The magnetization curve of a spin-(½, 1, ½, 1, ½) Heisenberg strip with five sites, two triangles and one square per cell

Each cell n ∈ ℤ has spins aₙ, bₙ, cₙ, dₙ and fₙ of lengths ½, 1, ½, 1 and ½ (ħ = 1), and

H = H₀ − h Sᶻ_total, with H₀ = Σₙ [aₙ·bₙ + 0.25 aₙ·cₙ + aₙ·dₙ + bₙ·cₙ + bₙ·dₙ + dₙ·fₙ + dₙ·aₙ₊₁ + fₙ·bₙ₊₁].

Bound M, the ground state's Sᶻ per cell, for h ≥ 0.

Bounds on energies, M and h are rounded outwards (lower ones down, upper ones up). Widths come from the printed bounds.

Let e(h) be the ground-state energy per cell. At h = 2.4, the translates of

K = a₂·b₂ + 0.25 a₂·c₂ + a₂·d₂ + b₂·c₂ + b₂·d₂ + d₁·f₁ + d₁·a₂ + f₁·b₂ − 2.4 aᶻ₂ − 2.4 bᶻ₂ − 2.4 cᶻ₂ − (4/3) dᶻ₁ − (16/15) dᶻ₂ − 2.4 fᶻ₁

add up to H. The lowest sectors of K begin at −6.097 for total Sᶻ = ½ (48 states), −6.567 for 3/2 (35), −6.648 for 5/2 (18) and −5.947 for 7/2 (6). So e(2.4) ≥ −6.648.

Below, L ≤ e comes in the same way from clusters of up to eight spins, with the best added operator that cancels between translates. These are separate certificates, which are not printed, and L(2.4) = −6.471 improves on the bound from K. A matrix-product state with ⟨H₀⟩ ≤ ε and magnetization m (both rounded safely) gives e ≤ U = ε − hm, rounded up. Reversing all spins shows that M ≥ 0 for h > 0. A ground state at h is a trial state at h′, so (h′ − h)M ≤ U(h) − L(h′), and the best h′ on each side gives the last column. A cluster certificate proves M = 3.5 for h > 4.351.

h | ε | m | U | L | proved M
0 | −4.4766 | 0 | −4.4766 | −4.591 | within ±0.38
0.4 | −4.4331 | 0.2075 | −4.5161 | −4.647 | 0 to 0.61
0.8 | −4.2655 | 0.5 | −4.6655 | −4.78 | 0.09 to 0.84
1.2 | −3.9626 | 0.7771 | −4.8951 | −5.001 | 0.31 to 1.23
1.6 | −3.5054 | 1.1061 | −5.2751 | −5.387 | 0.68 to 1.50
2 | −2.9906 | 1.392 | −5.7746 | −5.874 | 0.96 to 1.75
2.4 | −2.3715 | 1.6723 | −6.385 | −6.471 | 1.27 to 2.02
2.8 | −1.5133 | 2.0021 | −7.1191 | −7.192 | 1.62 to 2.35
3.2 | −0.3662 | 2.3832 | −7.9924 | −8.056 | 2.00 to 2.58
3.6 | 0.0106 | 2.5 | −8.9894 | −9.024 | 2.33 to 2.82
4 | 1.9106 | 3 | −10.0894 | −10.115 | 2.66 to 3.13
4.4 | 4.0625 | 3.5 | −11.3375 | −11.3375 | 3.5

The trial magnetization rises at every step of this grid until it saturates.

At h = 2, the rows 1.6 and 2.4 give (−5.387 + 5.7746)/0.4 ≤ M ≤ (−5.7746 + 6.471)/0.4. That interval depends on the cluster (a run of sites in the order a₁, b₁, c₁, d₁, f₁, a₂, …) as follows. The row d₁…d₂ beats the −6.648 of K on the same cluster, because K has only simple weights and no other added operator.

best of up to three clusters of each length, by the sum of both L | L(1.6) | L(2.4) | M(2) | width, as a part of saturation | time
d₁…d₂ | −5.649 | −6.643 | 0.31 to 2.18 | 53% | 0.4 s
a₁…b₂ | −5.573 | −6.596 | 0.50 to 2.06 | 45% | 1 s
first table (up to 8 spins) | −5.387 | −6.471 | 0.96 to 1.75 | 23% | 4 s

The rounded table can't prove an exactly flat plateau, but it limits how wide one can be. A state of magnetization M has ⟨H₀⟩ ≥ L + hM for every row of the first table. To be a ground state it must lie at or below every trial energy, which is possible only between the fields listed here for chosen values of M.

M | ⟨H₀⟩ ≥ | lowest h | highest h
1/2 | −4.38 | (−4.38 + 4.4766)/0.5 ≥ 0.19 | (−3.5054 + 4.38)/(1.1061 − 0.5) ≤ 1.45
3/2 | −2.871 | (−2.871 + 3.5054)/(1.5 − 1.1061) ≥ 1.61 | (−1.5133 + 2.871)/(2.0021 − 1.5) ≤ 2.71
5/2 | −0.024 | (−0.024 + 1.5133)/(2.5 − 2.0021) ≥ 2.99 | (1.9106 + 0.024)/(3 − 2.5) ≤ 3.87